Bounding an observable with 2-RDM conditions: 6 electrons in 6 orbitals of the molecule C=C1N=N1 with its C1–C2 bond stretched to 3.20 Å

The molecule C₂H₂N₂ (SMILES C=C1N=N1, with its heavy atoms numbered from the left), with its C1–C2 bond stretched from 1.30 to 3.20 Å. Bond lengths in Å: C2–N3, C2–N4 1.40; N3–N4 1.25. We keep 6 electrons in 6 atom-centred combinations of RHF/cc-pVDZ orbitals, and freeze the other 22. They are 1 = sp(C2→N3), 2 = sp(N3→C2), 3 = p(C2), 4 = p(N3), 5 = p(N4), 6 = sp(C2).

H = Σ h_pq E_pq + ½ Σ (pq|rs)(E_pq E_rs − δ_qr E_ps), where E_pq = a_p†a_q + b_p†b_q, and a and b annihilate up and down electrons. Our bounds are for this finite model, defined by these rounded integrals, with h_pq = h_qp, (pq|rs) = (qp|rs) = (rs|pq) and all others zero. Repulsion integrals under 2 were replaced by their mean field. All energies are in millihartree.
h11 = −2837, h22 = −2915, h33 = −2621, h44 = −2618, h55 = −2210, h66 = −2650, h12 = −460, h16 = −181, h26 = −21, h34 = −107, h35 = −113, h45 = −164
(11|11) = 762, (11|22) = 502, (11|33) = 606, (11|44) = 401, (11|55) = 344, (11|66) = 556, (22|22) = 910, (22|33) = 385, (22|44) = 715, (22|55) = 370, (22|66) = 327, (33|33) = 632, (33|44) = 335, (33|55) = 335, (33|66) = 562, (44|44) = 747, (44|55) = 378, (44|66) = 281, (55|55) = 747, (55|66) = 281, (66|66) = 635
(12|12) = 16, (13|13) = 53, (14|14) = 4, (16|16) = 64, (23|23) = 2, (24|24) = 62, (26|26) = 7, (34|34) = 4, (35|35) = 4, (36|36) = 95, (45|45) = 6
(11|12) = 25, (11|16) = 53, (11|26) = 5, (11|34) = 4, (11|35) = −3, (11|45) = 5, (22|12) = 15, (22|16) = 50, (22|26) = −45, (22|35) = 7, (22|45) = −9, (33|12) = 3, (33|16) = 16, (33|26) = 9, (33|34) = −3, (33|35) = −3, (33|45) = 6, (44|12) = −3, (44|16) = 36, (44|26) = −36, (44|34) = −6, (44|35) = 8, (44|45) = −7, (55|12) = 2, (55|16) = 2, (55|26) = −13, (55|34) = 8, (55|35) = −6, (55|45) = −7, (66|12) = −9, (66|16) = −24, (66|26) = 27, (66|34) = −11, (66|35) = −11, (66|45) = 4
(12|16) = 14, (12|34) = 5, (13|14) = 7, (13|24) = 14, (13|36) = 34, (13|56) = −2, (14|23) = 2, (14|24) = 2, (14|36) = 7, (16|26) = −10, (16|34) = 5, (23|24) = 4, (24|25) = −2, (24|36) = 10, (24|46) = −5, (26|35) = −2, (34|45) = 2, (35|45) = 2, (36|46) = −7, (36|56) = −7

We want two-sided bounds on A = E34, the bond order between p(N3) and p(C2), in the lowest singlet. Which conditions matter for it? The variational 2-RDM (two-electron reduced density matrix) lower bound, or bootstrap, is a semidefinite program. Its unknowns are the one- and two-body moments (expectation values), and it minimizes ⟨H⟩ under conditions that the true state meets. The moments that it finds, the minimizer, need not be those of any state. They can be taken real, and averaged over spin rotations and the changes of orbitals' signs that leave H unchanged. We start with the sum rules ⟨N⟩ = 6, ⟨E_pq N⟩ = 6⟨E_pq⟩ and ⟨S²⟩ = 0, and with ⟨O†O⟩ ≥ 0 for every O that removes two electrons (the P condition), adds two (Q) or moves one (G). To bound A, we minimize ⟨A⟩ or ⟨−A⟩ instead, with the ceiling ⟨H⟩ ≤ −10846.90, which is just above the energy of the trial state. At each step we try further conditions, going on to larger ones, up to a limit, if none gains much. We shortlist them by their results, and from that list keep the cheapest that narrows the range at least three quarters as much as the best. Tables also give the gain in the energy bound.

For orbital 1, say, α1 = a1†a1, β1 = b1†b1, α1′ = 1 − α1, n1 = E11, m1 = 2 − n1, q1 = n1 − 1, S1 is its spin, and z1, s1 and d1 project on zero, single and double occupation. A configuration lists the number of electrons in each orbital. We compare with a trial state, here the lowest singlet eigenvector, at −10846.905. Its main configurations, with their weights rounded down, are 110112 27.0%, 020112 12.3%, 111102 7.6%, 111012 7.3%, 200112 7.0%, 021012 6.6%. Numbers are computed in floating point unless they are called proved. Proved bounds are rounded outwards. Unproved energies and gains can be off by 1 in their last digit, as we round them so that they add up. Working uses the printed numbers, an expectation value given without working uses the unrounded moments, and a 0 may be a small number rounded.

The trial state has ⟨A⟩ = 0.4970. Adding λA to H, made Hermitian, would change its energy by λ⟨A⟩ − ½χλ² to second order, with χ = 0.538 per hartree. So actual states with a small extra energy g can shift ⟨A⟩ by about √(2χg). P, Q and G bound the energy by −10862.524, which is g = 15.624 below the ceiling, and that suggests a range of ±0.1297. Diagonalizing H + λA for all λ shows that actual singlet states within that g shift it by −0.1409 and +0.1223 at most.

Step 1. The range is 0.3652 to 0.6193, a width of 0.2541. We always look at the end that is further from the trial state's value. Here that is the lower end, the minimizer of ⟨A⟩. We show a few of the moments, rounded, in units of 10⁻³. We mostly pick ones that differ a lot from the trial state's, or that A or a test below depends on.
moment | meaning | trial state | minimizer
q5 | excess electrons in p(N4) | −167 | −54
n3m6 | electrons in p(C2) times holes in sp(C2) | 61 | 129
q1n3 | excess electrons in sp(C2→N3) times electrons in p(C2) | −105 | −70
S4·S5 | spin correlation of p(N3) and p(N4) | −356 | −428
E34 | an electron from p(N3) to p(C2) | 497 | 365
E54 | an electron from p(N3) to p(N4) | 783 | 814
E35m5 | an electron from p(N4) to p(C2), times holes in p(N4) | 322 | 236
Against the trial state, the minimizer changes the terms of H that move no electrons by −29.63. Among the others, it saves most on moving an electron from p(N3) to p(N4) (−11.50), then a pair from sp(C2) to p(C2) (−8.56).

In the first two steps we search separately for broken equations ⟨[H, E_pq]⟩ = 0, and may reserve a numbered test for one of them, even if other kinds of test promise more. To find the other numbered tests, we scan thousands of simple inequalities at the minimizer, and pick a few that it breaks, favouring short ones with a large estimated gain.

(1) An eigenstate's energy doesn't change to first order when p(N4) is rotated into p(C2), so ⟨[H, E35]⟩ = 0. We write out the commutator's largest terms, with the moments as plain numbers, and add the others last.
⟨[H, E35]⟩ = ⟨−123 − 124 E54 + 404 E35m5 + 174 E34 − 114 E35 + 262 E35q1 + 118.5 n3 + …⟩ = −123 − 124(0.8142) + 404(0.2362) + 174(0.3652) − 114(0.4056) + 262(−0.1183) + 118.5(0.2526) + 26.44 ≈ −85.85, which is impossible.

(2) An odd number of electrons in sp(C2→N3), sp(N3→C2) and sp(C2) leaves a net spin. With Y = q1 + q2 − 2 n3 + m6 + 1 and T = S1 + S2 + S6, Y + 2Tz is odd, so its square is at least 1, and averaging over rotations gives 3Y² + 4T² ≥ 3.
⟨Y²⟩ = ⟨3 + 2 q1 + 2 q2 + 3 m6 − s1 − s2 + 8 d3 + 2 z6 + 2 q1q2 − 4 q1n3 + 2 q1m6 − 4 q2n3 + 2 q2m6 − 4 n3m6⟩ = 3000 + 2(−152) + 2(152) + 3(71) − 576 − 576 + 8(25) + 2(32) + 2(−422) − 4(−70) + 2(4) − 4(77) + 2(5) − 4(129) = 955
⟨T²⟩ = ⟨¾ s1 + ¾ s2 + ¾ s6 + 2 S1·S2 + 2 S1·S6 + 2 S2·S6⟩ = ¾(576) + ¾(576) + ¾(6) + 2(−431) + 2(0) + 2(−1) = 4.5
⟨3Y² + 4T² − 3⟩ = 3(955) + 4(4.5) − 3000 = −117, which is impossible. The trial state gives 453.

Erdahl's T2 condition is ⟨O†O + OO†⟩ ≥ 0 for any sum O of products of a creator followed by two annihilators. The three-body terms cancel.
(3) This tests the amplitude for moving two electrons from sp(C2→N3) and sp(C2) to p(C2) and p(N4) with the T2 operators u = b3†a4a5, v = b3†a1a2 and w = b6†a2a5, writing (u,v) for ⟨u†v + vu†⟩.
(u,u) = ⟨β3′α4α5 + β3α4′α5′⟩ = ⟨¼ + ¼ q4 + ¼ q5 − ¼ n3q4 − ¼ n3q5 + ¼ q4q5 + ⅓ S3·S4 + ⅓ S3·S5 + ⅓ S4·S5⟩ = 250 + ¼(−127) + ¼(−54) − ¼(−97) − ¼(−82) + ¼(−234) + ⅓(−67) + ⅓(−87) + ⅓(−428) = −3, which is already impossible
(v,v) = ⟨α1α2β3′ + α1′α2′β3⟩ = ⟨¼ + ¼ q1 + ¼ q2 + ¼ q1q2 − ¼ q1n3 − ¼ q2n3 + ⅓ S1·S2 + ⅓ S1·S3 + ⅓ S2·S3⟩ = 250 + ¼(−152) + ¼(152) + ¼(−422) − ¼(−70) − ¼(77) + ⅓(−431) + ⅓(16) + ⅓(−15) ≈ −0.6, which is already impossible
(w,w) = ⟨α2α5β6′ + α2′α5′β6⟩ = ⟨¼ − ¼ q2 − ¼ q5 + ¼ q2q5 + ¼ q2m6 + ¼ q5m6 + ⅓ S2·S5 + ⅓ S2·S6 + ⅓ S5·S6⟩ = 250 − ¼(152) − ¼(−54) + ¼(13) + ¼(5) + ¼(0) + ⅓(−19) + ⅓(−1) + ⅓(1) ≈ 224
(u,v) = ⟨a4†a5†a2a1⟩ = ⟨⅙ E41E52 − ⅙ E51E42⟩ = ⅙(26) − ⅙(24) ≈ 0.3
(u,w) = ⟨−a2†b3†b6a4⟩ = ⟨−⅓ E24E36 − ⅙ E34E26⟩ = −⅓(44) − ⅙(−13) = −12.5
(v,w) = ⟨a5†b3†b6a1⟩ = ⟨⅙ E31E56 + ⅓ E51E36⟩ = ⅙(16) + ⅓(54) ≈ 20.7
For O = 8u − 7v + w, (O,O) = 64(−3) + 49(−0.6) + 224 − 112(0.3) + 16(−12.5) − 14(20.7) ≈ −521, which is impossible. The trial state gives 1226.

T1 is like T2, but for products of three annihilators. Braces limit O to some orbitals. Three sets in braces give the orbitals for each of O's three factors. Doublet or quartet limits O to that spin. The Brillouin conditions are ⟨[H, E_pq]⟩ = 0, which holds in any eigenstate.
A condition's cost is its number of Lagrange multipliers: one for an equation or inequality, and r(r + 1)/2 for each spin block with r rows, which makes 2034 for P, Q and G.
To search for good orbitals for a type of condition, we estimate the gains of many choices for the end that we look at, solve with up to three of the most promising, and list the best for that end. Other candidates may just take the orbitals of a numbered test. In all we solve with 16 conditions, and list 9.
condition | cost | energy gain | least ⟨A⟩ | greatest ⟨A⟩ | width
(2) alone | 1 | 0.000 | 0.3665 | 0.6193 | 0.2528
(1) alone | 1 | 0.000 | 0.4200 | 0.5557 | 0.1357
(3) with any coefficients | 6 | 0.261 | 0.3690 | 0.6184 | 0.2494
Brillouin conditions | 15 | 0.000 | 0.4261 | 0.5486 | 0.1225
T1 on {3,4,5} | 37 | 2.266 | 0.3729 | 0.6101 | 0.2372
quartet T1 on {2,3,4,5,6} | 55 | 0.926 | 0.3700 | 0.6164 | 0.2464
quartet T2 on {3,4,5,6} | 300 | 3.627 | 0.3780 | 0.6023 | 0.2243
quartet T2 on {1,3,4,6}†{3,5,6}{4,5,6} | 300 | 3.691 | 0.3784 | 0.6034 | 0.2250
T2 on {3,6}†{2,5}{1,2,4} | 308 | 0.595 | 0.3718 | 0.6176 | 0.2458
The Brillouin conditions close 0% of the energy gap, but 52% of the range. We keep (1) alone.

Step 2. We look at the lower end, the minimizer of ⟨A⟩.
moment | meaning | trial state | minimizer
m6 | holes in sp(C2) | 33 | 98
s4 | p(N3) singly occupied | 614 | 706
n3m6 | electrons in p(C2) times holes in sp(C2) | 61 | 173
E34 | an electron from p(N3) to p(C2) | 497 | 420
E36² | a pair from sp(C2) to p(C2) | −199 | −307

(4) An odd number of electrons in p(C2), p(N4) and sp(C2) leaves a net spin. With Y = n3 + q5 − m6 and T = S3 + S5 − S6, Y + 2Tz is odd, so 3Y² + 4T² ≥ 3.
⟨Y²⟩ = ⟨1 + n3 + m6 + 2 d3 − s5 + 2 z6 + 2 n3q5 − 2 n3m6 − 2 q5m6⟩ = 1000 + 378 + 98 + 2(40) − 680 + 2(42) + 2(−160) − 2(173) − 2(0) = 294
⟨T²⟩ = ⟨¾ s3 + ¾ s5 + ¾ s6 + 2 S3·S5 − 2 S3·S6 − 2 S5·S6⟩ = ¾(298) + ¾(680) + ¾(14) + 2(−113) − 2(3) − 2(1) = 510
⟨3Y² + 4T² − 3⟩ = 3(294) + 4(510) − 3000 = −78, which is impossible. The trial state gives 16.8.

(5) This tests the amplitude for moving an electron from p(N4) to p(C2) with the T1 operators u = a3b3a6, v = a3a4b6 and w = b3a5a6.
(u,u) = ⟨α3β3α6 + α3′β3′α6′⟩ = ⟨½ m6 + d3 − ½ n3m6⟩ = ½(98) + 40 − ½(173) = 2.5
(v,v) = ⟨α3α4β6 + α3′α4′β6′⟩ = ⟨¼ n3 + ¼ m6 + ¼ n3q4 − ¼ n3m6 − ¼ q4m6 + ⅓ S3·S4 − ⅓ S3·S6 − ⅓ S4·S6⟩ = ¼(378) + ¼(98) + ¼(−132) − ¼(173) − ¼(−3) + ⅓(−115) − ⅓(3) − ⅓(−14) ≈ 8.8
(w,w) = ⟨β3α5α6 + β3′α5′α6′⟩ = ⟨¼ n3 + ¼ m6 + ¼ n3q5 − ¼ n3m6 − ¼ q5m6 − ⅓ S3·S5 − ⅓ S3·S6 + ⅓ S5·S6⟩ = ¼(378) + ¼(98) + ¼(−160) − ¼(173) − ¼(0) − ⅓(−113) − ⅓(3) + ⅓(1) ≈ 73
(u,v) = ⟨−a6†b3†b6a4⟩ = ⟨⅙ E34m6 − ⅓ E36E64⟩ = ⅙(−30) − ⅓(−31) ≈ 5.3
(u,w) = ⟨−a3†a5β3 + a3†a5α6′⟩ = ⟨−½ E35n3 + ⅙ E35m6 + ⅙ E36E65⟩ = −½(51) + ⅙(−3) + ⅙(−1) ≈ −26.2
(v,w) = 0
For O = 3u − v + w, (O,O) = 9(2.5) + 8.8 + 73 − 6(5.3) + 6(−26.2) − 2(0) ≈ −85, which is impossible. The trial state gives 23.3.

We can ask that a few orbitals have a positive reduced density matrix, with only the electron numbers and spins that the other orbitals can complete. Its higher moments are new unknowns, shared with any other condition on those orbitals. A triangle inequality says that the probabilities of an occupation pattern on three spin orbitals and of its opposite have a nonnegative sum. The stability condition is ⟨[O†, [H, O]]⟩ ≥ 0 for every combination O of the E_pq, which keeps N and S and so can't lower the energy.
We solve with 15 conditions, and list 10.
condition | cost | energy gain | least ⟨A⟩ | greatest ⟨A⟩ | width
Brillouin conditions | 15 | 0.000 | 0.4261 | 0.5486 | 0.1225
T1 on {3}{6}{3,4,5} | 18 | 1.155 | 0.4245 | 0.5535 | 0.1290
(4) for every choice of orbitals | 60 | 0.038 | 0.4210 | 0.5552 | 0.1342
density matrix of {3,5,6} | 105 | 3.302 | 0.4276 | 0.5471 | 0.1195
quartet T1 | 210 | 2.622 | 0.4287 | 0.5515 | 0.1228
T2 on {3,4,5}†{1,2}{1,6} | 276 | 2.321 | 0.4302 | 0.5527 | 0.1225
all triangle inequalities | 440 | 0.198 | 0.4216 | 0.5546 | 0.1330
doublet T2 on {3,5}†{1,6}{2,3,5,6} | 465 | 1.085 | 0.4245 | 0.5542 | 0.1297
T1 on {3,6}{1,3,5,6}{1,4,5,6} | 510 | 5.252 | 0.4360 | 0.5414 | 0.1054
stability condition | 666 | 0.000 | 0.4200 | 0.5557 | 0.1357
The Brillouin conditions close 0% of the energy gap, and 10% of the range. We keep T1 on {3,6}{1,3,5,6}{1,4,5,6}.

Step 3. We look at the lower end, the minimizer of ⟨A⟩. The unit is now 10⁻⁴.
moment | meaning | trial state | minimizer
s4 | p(N3) singly occupied | 6141 | 6959
S1·S2 | spin correlation of sp(C2→N3) and sp(N3→C2) | −4169 | −4327
S4·S5 | spin correlation of p(N3) and p(N4) | −3556 | −4013
E34 | an electron from p(N3) to p(C2) | 4970 | 4360
E36² | a pair from sp(C2) to p(C2) | −1991 | −2823

(6) This tests the amplitude for moving an electron from sp(C2→N3) to sp(N3→C2) with the T1 operators u = a4a5a6, v = a1a3a4 and w = a2a3a4.
(u,u) = ⟨α4α5α6 + α4′α5′α6′⟩ = ⟨¼ + ¼ q4 + ¼ q5 + ¼ q4q5 − ¼ q4m6 − ¼ q5m6 + ⅓ S4·S5 + ⅓ S4·S6 + ⅓ S5·S6⟩ = 5
(v,v) = ⟨α1α3α4 + α1′α3′α4′⟩ = ⟨¼ − ¼ q1 − ¼ q4 + ¼ q1n3 + ¼ q1q4 + ¼ n3q4 + ⅓ S1·S3 + ⅓ S1·S4 + ⅓ S3·S4⟩ = 2344
(w,w) = ⟨α2α3α4 + α2′α3′α4′⟩ = ⟨¼ − ¼ q2 − ¼ q4 + ¼ q2n3 + ¼ q2q4 + ¼ n3q4 + ⅓ S2·S3 + ⅓ S2·S4 + ⅓ S3·S4⟩ = 1861
(u,v) = ⟨a1†a3†a6a5⟩ = ⟨⅙ E15E36 − ⅙ E35E16⟩ = −93
(u,w) = ⟨a2†a3†a6a5⟩ = ⟨⅙ E25E36 − ⅙ E35E26⟩ = −7
(v,w) = ⟨−a2†a1 + a2†a1α3 + a2†a1α4⟩ = ⟨−⅓ E21 + ⅙ E21n3 + ⅙ E21q4 − ⅙ E31E23 − ⅙ E41E24⟩ = −1872
For O = 7u + v + w, (O,O) = 49(5) + 2344 + 1861 + 14(−93) + 14(−7) + 2(−1872) = −694, which is impossible. The trial state gives 347.

(7) This tests the spins and occupations of sp(C2→N3), sp(N3→C2) and p(C2) with the T2 operators u = b1†a1a2, v = b3†a2a3 and w = b5†a2a5.
(u,u) = ⟨α1β1′α2 + α1′β1α2′⟩ = ⟨½ s1 + ⅔ S1·S2⟩ = ½(5782) + ⅔(−4327) ≈ 6.3
(v,v) = ⟨α2α3β3′ + α2′α3′β3⟩ = ⟨½ n3 − d3 + ⅔ S2·S3⟩ = ½(3572) − 426 + ⅔(−149) ≈ 1261
(w,w) = ⟨α2α5β5′ + α2′α5′β5⟩ = ⟨½ s5 + ⅔ S2·S5⟩ = ½(6604) + ⅔(−200) ≈ 3169
(u,v) = ⟨a1†b3†b1a3⟩ = ⟨−⅔ S1·S3⟩ = −⅔(155) ≈ −103
(u,w) = ⟨a1†b5†b1a5⟩ = ⟨−⅔ S1·S5⟩ = −⅔(203) ≈ −135
(v,w) = ⟨−a3†b5†b3a5⟩ = ⟨⅔ S3·S5⟩ = ⅔(−933) = −622
For O = 18u + 2v + w, (O,O) = 324(6.3) + 4(1261) + 3169 + 72(−103) + 36(−135) + 4(−622) ≈ −4510, which is impossible. The trial state gives 4641.

We solve with 22 conditions, and list 10. From a long list like this one we also drop some at random, but never the best of all for that end.
condition | cost | energy gain | least ⟨A⟩ | greatest ⟨A⟩ | width
(6) alone | 1 | 0.084 | 0.4370 | 0.5414 | 0.1044
(7) with any coefficients | 6 | 0.106 | 0.4372 | 0.5413 | 0.1041
(6) with any coefficients | 6 | 0.086 | 0.4370 | 0.5414 | 0.1044
Brillouin conditions | 15 | 0.040 | 0.4417 | 0.5344 | 0.0927
T2 on {1,3,5}†{2}{1,3,5} | 216 | 0.247 | 0.4373 | 0.5411 | 0.1038
T1 on {1,2,3,6} | 220 | 0.779 | 0.4395 | 0.5390 | 0.0995
quartet T2 on {1,2,3,4,5,6}†{1,4,5}{2,4,5} | 666 | 2.334 | 0.4445 | 0.5386 | 0.0941
density matrix of {1,2,4,6} | 860 | 3.110 | 0.4516 | 0.5333 | 0.0817
T1 on {1,2,3,4,6} | 875 | 3.634 | 0.4492 | 0.5338 | 0.0846
quartet T2 on {1,2,3,4,5,6}†{1,3,4,5}{2,3,4,5} | 1830 | 5.128 | 0.4552 | 0.5316 | 0.0764
We keep the density matrix of {1,2,4,6}.

Step 4. We look at the lower end, the minimizer of ⟨A⟩.
moment | meaning | trial state | minimizer
s4 | p(N3) singly occupied | 6141 | 6849
S4·S5 | spin correlation of p(N3) and p(N4) | −3556 | −3992
E34 | an electron from p(N3) to p(C2) | 4970 | 4516
E36² | a pair from sp(C2) to p(C2) | −1991 | −2790
E56E25 | electrons from sp(C2) to p(N4) and from p(N4) to sp(N3→C2) | −5 | −183

(8) This tests the amplitude for moving an electron from p(N4) to p(C2) with the T1 operators u = a4a5a6, v = a2a4a5 and w = a2a3a4.
(u,u) = ⟨α4α5α6 + α4′α5′α6′⟩ = ⟨¼ + ¼ q4 + ¼ q5 + ¼ q4q5 − ¼ q4m6 − ¼ q5m6 + ⅓ S4·S5 + ⅓ S4·S6 + ⅓ S5·S6⟩ = 7
(v,v) = ⟨α2α4α5 + α2′α4′α5′⟩ = ⟨¼ + ¼ q2q4 + ¼ q2q5 + ¼ q4q5 + ⅓ S2·S4 + ⅓ S2·S5 + ⅓ S4·S5⟩ = 532
(w,w) = ⟨α2α3α4 + α2′α3′α4′⟩ = ⟨¼ − ¼ q2 − ¼ q4 + ¼ q2n3 + ¼ q2q4 + ¼ n3q4 + ⅓ S2·S3 + ⅓ S2·S4 + ⅓ S3·S4⟩ = 1802
(u,v) = ⟨−a2†a6 + a2†a6α4 + a2†a6α5⟩ = ⟨−⅙ E26 + ⅙ E26q4 + ⅙ E26q5 − ⅙ E46E24 − ⅙ E56E25⟩ = 44
(u,w) = ⟨a2†a3†a6a5⟩ = ⟨⅙ E25E36 − ⅙ E35E26⟩ = 12
(v,w) = ⟨a3†a5 − a3†a5α2 − a3†a5α4⟩ = ⟨⅙ E35 − ⅙ E35q2 − ⅙ E35q4 + ⅙ E25E32 + ⅙ E45E34⟩ = 941
For O = 4u − 2v + w, (O,O) = 16(7) + 4(532) + 1802 − 16(44) + 8(12) − 4(941) = −330, which is impossible. The trial state gives 168.

T2′ extends T2 by letting each of its two squares add its own single annihilators, on any of the same orbitals, to O.
We solve with 17 conditions, and list 10.
condition | cost | energy gain | least ⟨A⟩ | greatest ⟨A⟩ | width
(8) alone | 1 | 0.221 | 0.4523 | 0.5333 | 0.0810
Brillouin conditions | 15 | 0.049 | 0.4565 | 0.5277 | 0.0712
T1 on {4}{2,6}{3,5} | 46 | 0.383 | 0.4531 | 0.5332 | 0.0801
density matrix of {3,4,5} | 105 | 2.507 | 0.4591 | 0.5274 | 0.0683
density matrices of {2,4,5}, {3,4,5}, {3,5,6} and {4,5,6} | 420 | 2.652 | 0.4602 | 0.5271 | 0.0669
density matrix of {2,3,4,5} | 860 | 3.743 | 0.4646 | 0.5231 | 0.0585
T2 on {1,2,4,5,6}†{4,5}{3,4,5} | 940 | 1.792 | 0.4574 | 0.5307 | 0.0733
quartet T2 on {3,4,5}†{1,3,4,5,6}{2,3,4,5,6} | 1035 | 3.284 | 0.4614 | 0.5252 | 0.0638
T2′ on {2,3,4,5}†{3,4,6}{3,5,6} | 2511 | 2.462 | 0.4594 | 0.5278 | 0.0684
all of T1 | 2695 | 4.922 | 0.4716 | 0.5190 | 0.0474
We keep all of T1.

For comparison, we add whole conditions to P, Q and G in place of ours.
condition | cost | energy gap | width | width with the Brillouin conditions too
all of T1 | 2695 | 2.576 | 0.1053 | 0.0440
all of T2′ | 30201 | 0.294 | 0.0359 | 0.0146

For the conditions that we kept, the Lagrange multipliers write A and −A as constants plus terms with nonnegative expectation values (sum-of-squares certificates, too long to print). Rounding them and the trial state, checking in exact arithmetic and rounding the result outwards proves 0.4716 ≤ ⟨A⟩ ≤ 0.5191.